Barta bounds for the 2pσ level of LiH³⁺ at R = 1

An electron in ℝ³ has H = −½Δ − 3/r_A − 1/r_B in atomic units, with A and B fixed 1 apart. With ξ = r_A+r_B and η = r_B−r_A, 2pσ is f(ξ)g(η), where f has no node and g has one node. We enclose its energy E without any integral.

Bounds are rounded outwards (lower ones down, upper ones up). Gaps come from the printed bounds.

For E = −2p², 2r_Ar_B(H−E) acts on fg as the sum of
X = −(ξ²−1)∂² − 2ξ∂ + p²(ξ²−1) − 4ξ and Y = −(1−η²)∂² + 2η∂ + p²(1−η²) − 2η.
X's lowest eigenvalue α and Y's second β grow with p and cancel at 2pσ, so α + β ≥ 0 at some p proves E ≥ −2p². Barta's inequality, applied between the nodes, keeps them within the ranges of Xf/f and Yg/g for trial functions with the right numbers of nodes. These ratios have poles unless Xf and Yg vanish at the nodes.

From below, take p = 1.075, t = (ξ−1)/(ξ+1) in [0,1), and f = (ξ+1)^(0.861) e^(−1.075ξ)h(t). Then Xf/f has the term (2.15×1.861 − 4)ξ ≥ 0.00115, and the rest is −2.7122 − 0.7413t − [t(1−t)²h″ + (1 − 4.578t − 0.722t²)h′]/h. Put h = exp(∫v dt) with v = 0.152. That makes the rest
−2.8642 − 0.0686t + 0.1560t² − 0.0231t³,
whose turning and end values are −2.8642 at t = 0, −2.8720 at 0.23 and −2.7999 at 1. Adding the ξ term's 0.00115, α ≥ −2.871.
Put g = (η−0.445)exp(∫v dη) with v = ℓ + (η−0.445)(0.178 − 0.03η), where ℓ ≈ 0.5549 has the least degree that makes Yg vanish at 0.445. Then Yg/g = 1.1556 − 2η − 1.1556η² − (1−η²)(0.4176 + 0.1220η + 0.0081η² − 0.0115η³ + 0.0009η⁴) + 2η(0.4757 + 0.1914η − 0.03η²) − (−2.1378 − 1.1698η − 0.356η² + 0.06η³), the last bracket coming from differentiating the factor (η−0.445). That is
2.8759 − 0.0009η − 0.0074η² + 0.0135η³ + 0.0072η⁴ − 0.0115η⁵ + 0.0009η⁶,
whose turning and end values are 2.8754 at η = −1, 2.8718 at −0.77, 2.8759 at −0.06, 2.8752 at 0.40 and 2.8776 at 1. So β ≥ 2.871, α + β ≥ 0, and E ≥ −2(1.075)² ≥ −2.3113. Here and below, coefficients are shown rounded, but each step and value uses the exact ones.

From above, take p = 1.07, and f = (ξ+1)^(0.869) e^(−1.07ξ)h(t). Then Xf/f has the term (2.14×1.869 − 4)ξ ≤ −0.00034, and the rest is −2.7287 − 0.7552t − [t(1−t)²h″ + (1 − 4.542t − 0.738t²)h′]/h. Put h = exp(∫v dt) with v = 0.143. That makes the rest
−2.8717 − 0.1261t + 0.1464t² − 0.0204t³,
whose turning and end values are −2.8717 at t = 0, −2.9007 at 0.48 and −2.8718 at 1. Adding the ξ term's −0.00034, α ≤ −2.872.
Put g = (η−0.444)exp(∫v dη) with v = ℓ + (η−0.444)(0.176 − 0.029η), where ℓ ≈ 0.5530 has the least degree that makes Yg vanish at 0.444. Then Yg/g = 1.1449 − 2η − 1.1449η² − (1−η²)(0.4144 + 0.1214η + 0.0081η² − 0.0110η³ + 0.0008η⁴) + 2η(0.4749 + 0.1889η − 0.029η²) − (−2.1391 − 1.1640η − 0.352η² + 0.058η³)
= 2.8696 − 0.0076η − 0.0089η² + 0.0163η³ + 0.0073η⁴ − 0.0110η⁵ + 0.0008η⁶,
whose turning and end values are 2.8710 at η = −1, 2.8684 at −0.79, 2.8707 at −0.27, 2.8655 at 0.64 and 2.8666 at 1. So β ≤ 2.872, α + β ≤ 0, and E ≤ −2(1.07)² ≤ −2.289.

At p = 1.075, α's floor −2.871 becomes −3.46 without the coefficient 0.152. At p = 1.075, β's floor 2.871 becomes 2.42 with the node 0.445 at 0.395, 2.64 with the node 0.445 at 0.495, 2.36 without the coefficient 0.178 and 2.78 without the coefficient −0.03. Without (ξ+1)^(0.861), Xf/f would fall like −1.85ξ and give no bound.

Tuning p, the nodes and the polynomials in the two exponents, of the listed degrees in t and η, gives these bounds on E. It starts from a fit to the finite-difference results below. The slack is how far the floors lie under α and β at the true p.
degrees | lower | upper | gap/(−E) | slack under α, β | time
0, 1 | −3.18 | −1.89 | 56% | 0.6, 0.5 | 40 ms
0, 2 | −2.71 | −2.14 | 25% | 0.6, 0.05 | 60 ms
1, 3 | −2.309 | −2.291 | 0.78% | 0.003, 0.001 | 80 ms
1, 4 | −2.309 | −2.291 | 0.78% | 0.003, 0.0007 | 80 ms
2, 5 | −2.30599 | −2.30561 | 0.016% | 0.0003, 3×10⁻⁵ | 90 ms
3, 7 | −2.305740 | −2.305728 | 0.00052% | 2×10⁻⁶, 1×10⁻⁶ | 0.1 s
4, 9 | −2.30573731 | −2.30573703 | 1.2×10⁻⁵% | <10⁻⁶, <10⁻⁶ | 0.2 s

Finite differences, uncertified, give E ≈ −2.30574 and α = −β ≈ −2.873, with g vanishing at η ≈ 0.445.